The mixture A₅B₂C in a one-dimensional trap, with contact forces

Five bosons A of mass 1, two bosons B of mass 2 and one particle C of mass 1 move in ℝ, each with p²/2m + ½mx² (ħ = ω = 1). A pair at distance r has V = 0 for AA, V = −0.1δ(r) for AB, V = 0.1δ(r) for AC, V = −0.2δ(r) for BB and V = −0.1δ(r) for BC. E is the ground-state energy.

Bounds, including those on the pairs' levels, are rounded outwards (lower ones down, upper ones up); a tiny safety margin can shift even round values. The gap and percentages come from the printed numbers.

The total mass is 5 + 4 + 1 = 10. Post's identity makes H − 1/2 a sum of pair terms ½wp² + ½kr² + V, with k = mm′/10 and w = (m + m′)²/(10mm′). For gδ(r) the lowest level is η√(wk), where 2Γ(¾ − η/2)/Γ(¼ − η/2) = −γ and γ = g/(w³k)^¼.
pair | number | k | w | √(wk) | γ | η | level ≥
AA | 10 | 1/10 | 2/5 | 0.2000 | 0 | 0.5000 | 0.0999
AB | 10 | 1/5 | 9/20 | 0.30000 | −0.27217 | 0.32896 | 0.0986
AC | 5 | 1/10 | 2/5 | 0.2000 | 0.3536 | 0.6743 | 0.1348
BB | 1 | 2/5 | 2/5 | 0.4000 | −0.5000 | 0.1556 | 0.0622
BC | 2 | 1/5 | 9/20 | 0.30000 | −0.27217 | 0.32896 | 0.0986
So E ≥ 0.5 + 10 × 0.0999 + 10 × 0.0986 + 5 × 0.1348 + 0.0622 + 2 × 0.0986 = 3.4184.

The internal kinetic energy of A₅ and B₂ can be reshared, since any normalized mix of pᵢ − P/N, pⱼ − P′/N′ and two species' relative momentum is conjugate to r, with P and P′ their total momenta. A share s from N bosons of total mass M gives like pairs w = 4s/M, and n unlike pairs √w = Σ√(s(N − 1)²/Mn) + √((M + M′)²/10MM′n). A gives 0.431 (was 1/2) to AA, 0.5 (was 2/5) to AB and 0.069 (was 1/10) to AC; B gives 0.425 (was 1/2) to AB, 0.486 (was 2/5) to BB and 0.089 (was 1/10) to BC (40 ms to optimize).
pair | w, rounded down | √(wk) | γ | η | level ≥
AA | 0.431 × 4/5 ≥ 0.34480 | 0.1857 | 0 | 0.5000 | 0.0928
AB | [√(0.5 × 8/25) + √(0.425 × 1/40) + √(81/2000)]² ≥ 0.49607 | 0.3150 | −0.2530 | 0.3422 | 0.1077
AC | [√(0.069 × 16/25) + √(18/125)]² ≥ 0.34764 | 0.18645 | 0.3928 | 0.69080 | 0.1287
BB | 0.486 × 1 ≥ 0.48600 | 0.4409 | −0.4321 | 0.2104 | 0.0927
BC | [√(0.089 × 1/8) + √(5/16)]² ≥ 0.44154 | 0.2972 | −0.2761 | 0.3262 | 0.0969
Now E ≥ 0.5 + 10 × 0.0928 + 10 × 0.1077 + 5 × 0.1287 + 0.0927 + 2 × 0.0969 = 3.4350.

From above take exp(−½Σar²), with a = 0.1 for AA, 0.23 for AB, 0.081 for AC, 0.54 for BB and 0.23 for BC. A pair has ⟨r²⟩ = (1/2)R and ⟨δ⟩ = 1/√(πR), where R is its resistance in a network of conductances a. Modes within A have stiffness 5 × 0.1 + 2 × 0.23 + 1 × 0.081 = 1.041 and within B have stiffness 5 × 0.23 + 2 × 0.54 + 1 × 0.23 = 2.46. Energies are rounded up.
pair | R | (1/4)a(1/m + 1/m′) | (1/4)kR | ⟨V⟩ | all such pairs
AA | 2/1.041 ≈ 1.92123 | 0.05000 | 0.04804 | 0 | 0.98040
AB | (4/5)/1.041 + (1/2)/2.46 + 1/2.5154 ≈ 1.3693 | 0.08625 | 0.06847 | −0.04821 | 1.06510
AC | (4/5)/1.041 + 1/0.7883 ≈ 2.037 | 0.04050 | 0.05093 | 0.03954 | 0.65485
BB | 2/2.46 ≈ 0.81301 | 0.13500 | 0.08131 | −0.12514 | 0.09117
BC | (1/2)/2.46 + 1/0.80436 ≈ 1.4465 | 0.08625 | 0.07233 | −0.04691 | 0.22334
With the centre of mass, E ≤ 3.5149.

So 3.4350 ≤ E ≤ 3.5149. The gap 0.0799 is 8.9% of the trial state's Σ|⟨V⟩| = 0.899, and resharing closed 17% of Post's. Gaussians of the unrounded widths overshoot the reshared levels by totals of 0.0011 for AA, 0.0313 for AB, 0.0222 for AC, 0.0129 for BB and 0.0096 for BC, leaving 0.0028 for the trial state's extra kinetic energy and rounding. Attraction wins, as E is below the free 4.

Changing only AB gives:
V for AB | A's share to AB | Post | reshared | upper
0.1δ(r) | 0.36 | 4.346 | 4.363 | 4.441
−0.05δ(r) | 0.451 | 3.688 | 3.698 | 3.754
−0.2δ(r) | 0.602 | 2.786 | 2.852 | 3.019